Lowest level of a decomino with free and repulsive walls

· · A · ·
· B C D E
F G · · ·
H I J · ·

In the union of these 10 unit squares, a particle has the energy ∫|∇ψ|² + ∮αψ², so that ∂ψ/∂n + αψ = 0 on the boundary. Here α = 2 along the top of A; and α = 0 (free, or Neumann) on every other wall. Bound the lowest eigenvalue λ, in the continuum. Where is the coarse lower bound's slack?

Bounds are rounded outwards (lower ones down, upper ones up). Gaps come from the printed bounds.

A constant ψ gives λ ≤ (2×1)/10 = 1/5. Along a straight run of squares, the energy per unit probability is at least the lowest level of an interval with the same length and end coefficients.

direction | runs | length | α at the ends | level ≥
along x | A | 1 | 0, 0 | 0
along x | BCDE | 4 | 0, 0 | 0
along x | FG | 2 | 0, 0 | 0
along x | HIJ | 3 | 0, 0 | 0
along y | AC | 2 | 0, 2 | 0.3997
along y | BGI | 3 | 0, 0 | 0
along y | D, E, J | 1 | 0, 0 | 0
along y | FH | 2 | 0, 0 | 0

No square's two runs are cheaper than B's, so slicing gives only λ ≥ 0.

From above, try a piecewise bilinear ψ with these corner values:

 ·  ·  4  4  ·  ·
 · 15 12 11 13 13
19 17 15 13 13 13
19 19 19 20  ·  ·
19 19 20 20  ·  ·

Summed over A to J, ∫|∇ψ|² = (340 + 76 + 52 + 16 + 0 + 16 + 64 + 0 + 4 + 4)/6 = 286/3 and ∫ψ² = (2332 + 7870 + 5878 + 5632 + 6084 + 12328 + 11056 + 12996 + 13342 + 14044)/36 = 45781/18. The integral of ψ² is 16 where α = 2. So λ ≤ 2292/45781 ≤ 0.05007.

Hersch's method gives each shared edge its own number p, and adds p∫ψ² over that edge to the energy on one side and −p∫ψ² on the other, which changes nothing in total. Each square then separates into intervals with these Robin coefficients at their ends (α at walls), and λ is at least the lowest square's level. The table gives each interval's two coefficients and its ground state, with rounded constants and coordinates measured within the square, and adds up the exact levels, each rounded down.

square | x ends: ground state | y ends: ground state | level ≥
A | (0, 0): 1 | (−0.646, 2): sin(0.207(1−y) + 0.10) | 0.0426
B | (0, 0.357): cos(0.564x) | (−0.253, 0): cosh(0.525(1−y)) | 0.3182 − 0.2759 = 0.0423
C | (−0.357, −0.09): cosh(0.696(1−x) − 0.13) | (0, 0.646): cos(0.727y) | −0.4849 + 0.5280 = 0.0431
D | (0.09, −0.043): cos(0.206x − 0.41) | (0, 0): 1 | 0.0424
E | (0.043, 0): cos(0.206(1−x)) | (0, 0): 1 | 0.0423
F | (0, 0.089): cos(0.294x) | (−0.043, 0): cosh(0.209(1−y)) | 0.0864 − 0.0437 = 0.0427
G | (−0.089, 0): cosh(0.303(1−x)) | (−0.089, 0.253): cos(0.366y + 0.24) | −0.0918 + 0.1340 = 0.0422
H | (0, 0): 1 | (0, 0.043): cos(0.206y) | 0.0423
I | (0, −0.043): cosh(0.209x) | (0, 0.089): cos(0.294y) | −0.0437 + 0.0864 = 0.0427
J | (0.043, 0): cos(0.206(1−x)) | (0, 0): 1 | 0.0423

Hence λ ≥ 0.0422, set by G. Subdividing tightens this. Each row below uses the optimal p on its grid for the lower bound, and Rayleigh–Ritz with piecewise biquadratic functions for the upper one. Graded parts grow as 1:3:5:… from both ends.

parts per side | numbers p | functions | lower | upper | gap/upper | time
1 | 10 | 61 | 0.0425 | 0.0455 | 6.6% | 9 ms
2 equal | 60 | 201 | 0.0435 | 0.0451 | 3.5% | 20 ms
4 graded | 280 | 721 | 0.04441 | 0.04484 | 0.96% | 40 ms
8 graded | 1200 | 2721 | 0.04467 | 0.04479 | 0.27% | 0.1 s
16 graded | 4960 | 10561 | 0.044752 | 0.044781 | 0.065% | 0.5 s

With undivided squares, the best p makes all 10 levels equal, and their Lagrange multipliers act as probabilities. On the best trial state the 10 inequalities have a total slack of 0.044781 − 0.0425 ≈ 0.0023. The shares, uncertified, are:

square | multiplier | trial probability | slack
J | 16.0% | 15.7% | 2.1%
H | 14.9% | 14.9% | 0.5%
I | 15.1% | 14.9% | 1.7%
F | 14.1% | 13.9% | 9.1%
G | 12.5% | 12.4% | 17.9%
B | 8.6% | 8.6% | 19.8%
E | 6.0% | 6.2% | <0.1%
D | 5.5% | 5.7% | 15.2%
C | 5.5% | 5.7% | 24.3%
A | 1.8% | 2.0% | 9.4%